Ising model on the oblique lattice: how to share the energy among clusters

The infinite oblique lattice consists of the integer points (x, y), with metric R² = 3x² + 2xy + 4y². Each site has a spin σ = ±1, and H = Σ J σᵢσⱼ − Σ h σᵢ, counting each pair once, with couplings labelled by symmetry class.

class | R² | example | pairs per site
1 | 3 | (0,0) to (1,0) | 1
2 | 4 | (0,0) to (0,1) | 1
3 | 5 | (1,0) to (0,1) | 1
5 | 12 | (2,0) to (0,1), no site at its midpoint | 1

Bound the ground-state energy per site, E₀, for (J₁, J₂, J₃, J₅, h) = (6, 5, 2, 1, 18), (6, −6, 3, 5, 8) and (10, 5, 2, −3, 19).

With spatial averages M = ⟨σ⟩ and C = ⟨σᵢσⱼ⟩, the energy per site is E = J₁C₁ + J₂C₂ + J₃C₃ + J₅C₅ − hM. If a cluster's energy ε averages to E over its symmetry images, then E₀ ≥ min ε. Equal shares divide each coefficient by the number of such terms in the cluster. Optimized shares, from a linear program, move weight between terms that are congruent under the lattice's symmetries. Consistent marginals also allow differences of congruent products that are not in H, which average to zero too. Every bound is checked exactly on all states. The clusters need not be nested, and a site's letter also stands for its value.

sites | cluster | terms in M, C₁, C₂, C₃, C₅ | states up to symmetry
4 | a (0,0), b (1,0), c (−1,1), d (0,1) | 4, 2, 1, 2, 1 | 10
5 | a (2,−1), b (0,0), c (1,0), d (2,0), e (0,1) | 5, 2, 2, 2, 2 | 20
7 | a (2,0), b (3,0), c (0,1), d (1,1), e (2,1), f (−1,2), g (0,2) | 7, 4, 2, 4, 4 | 72
8 | a (1,−1), b (2,−1), c (−1,0), d (0,0), e (1,0), f (2,0), g (−1,1), k (0,1) | 8, 5, 4, 4, 4 | 136
10 | a (1,−1), b (2,−1), c (0,0), d (1,0), e (2,0), f (−1,1), g (0,1), k (1,1), l (−1,2), m (0,2) | 10, 6, 6, 7, 4 | 528

The 4-site cluster can be checked by hand. The table below lists its states up to symmetry, with their sums of the terms in M, C₁, C₂, C₃, C₅, and their energies.
For (6, 5, 2, 1, 18), equal shares for (M, C₁, C₂, C₃, C₅) are (−9/2, 3, 5, 1, 1), which gives ε₁ ≥ −13. Adding −(3/2)(a + d) + (3/2)(b + c), which averages to 0, gives ε₁′ ≥ −10.
For (6, −6, 3, 5, 8), equal shares are (−2, 3, −6, 3/2, 5), which gives ε₂ ≥ −15. Adding (5/6)(a + d) − (5/6)(b + c), which averages to 0, gives ε₂′ ≥ −40/3.
For (10, 5, 2, −3, 19), equal shares are (−19/4, 5, 5, 1, −3), which gives ε₃ ≥ −35/2. Adding −(5/4)(a + d) + (5/4)(b + c), which averages to 0, gives ε₃′ ≥ −15.

abcd | sums of its terms | 2ε₁ | ε₁′ | 2ε₂ | 3ε₂′ | 4ε₃ | ε₃′
++++ | 4, 2, 1, 2, 1 | −8 | −4 | 0 | 0 | −20 | −5
+++− | 2, 0, −1, 0, 1 | −26 | −10 | 14 | 16 | −70 | −15
++−+ | 2, 0, 1, 0, −1 | −10 | −8 | −30 | −40 | −6 | −4
++−− | 0, 2, −1, −2, −1 | −4 | −2 | 8 | 12 | 24 | 6
+−+− | 0, −2, −1, 2, −1 | −20 | −10 | −4 | −6 | −40 | −10
+−−+ | 0, −2, 1, −2, 1 | −4 | −8 | −20 | −20 | −40 | −15
+−−− | −2, 0, −1, 0, 1 | 10 | 2 | 30 | 50 | 6 | −1
−++− | 0, −2, 1, −2, 1 | −4 | 4 | −20 | −40 | −40 | −5
−+−− | −2, 0, 1, 0, −1 | 26 | 16 | −14 | −26 | 70 | 20
−−−− | −4, 2, 1, 2, 1 | 64 | 32 | 32 | 48 | 132 | 33

For (6, 5, 2, 1, 18), take σ = −1 only where x + y ≡ 0 mod 2 (2-site cell). Its moments (M, C₁, C₂, C₃, C₅) are (0, −1, −1, 1, −1), so E₀ ≤ −10. The table gives a lowest state of each cluster under equal shares, and its lower bounds. Gaps, in brackets, are relative to the ordering energy (a uniformly random configuration’s energy minus this one’s), 10. Consistent marginals gain nothing over optimized shares on these clusters.

sites | lowest state | equal | optimized
4 | +++− | −13 (30%) | −10
5 | +−+−+ | −68/5 (36%) | −32/3 (6.7%)
7 | ++−+−++ | −89/7 (27%) | −10
8 | ++++−+−+ | −51/5 (2.0%) | −10
10 | +++−++−+++ | −1429/105 (36%) | −10

So E₀ = −10. On 4 sites equal shares pick +++−, which, averaged over the cluster's symmetries, gives ⟨b⟩ = 1 but ⟨a⟩ = 0, although these are congruent.

For (6, −6, 3, 5, 8), take σ = −1 only where x ≡ 0 mod 3 (3-site cell). Its moments are (1/3, −1/3, 1, −1/3, −1/3), so E₀ ≤ −40/3. Gaps, in brackets, are relative to the ordering energy, 40/3. Consistent marginals gain nothing over optimized shares on these clusters.

sites | lowest state | equal | optimized
4 | ++−+ | −15 (13%) | −40/3
5 | ++−++ | −74/5 (11%) | −40/3
7 | +−−+++− | −99/7 (6.1%) | −40/3
8 | +−−++−−+ | −73/5 (9.5%) | −40/3
10 | +−++−−++−+ | −526/35 (13%) | −40/3

So E₀ = −40/3.

For (10, 5, 2, −3, 19), take σ = −1 only where x − y ≡ 0 mod 3 (3-site cell). Its moments are (1/3, −1/3, −1/3, −1/3, 1), so E₀ ≤ −15. Gaps, in brackets, are relative to the ordering energy, 15. Consistent marginals gain nothing over optimized shares on these clusters.

sites | lowest state | equal | optimized
4 | +++− | −35/2 (17%) | −15
5 | ++−++ | −107/5 (43%) | −15
7 | ++++−+− | −113/7 (7.6%) | −15
8 | ++++−+−+ | −31/2 (3.3%) | −15
10 | +++−+−+++− | −556/35 (5.9%) | −15

So E₀ = −15.

The linear programs for the two largest clusters took 0.1 s on 8 sites and 0.4 s on 10 sites.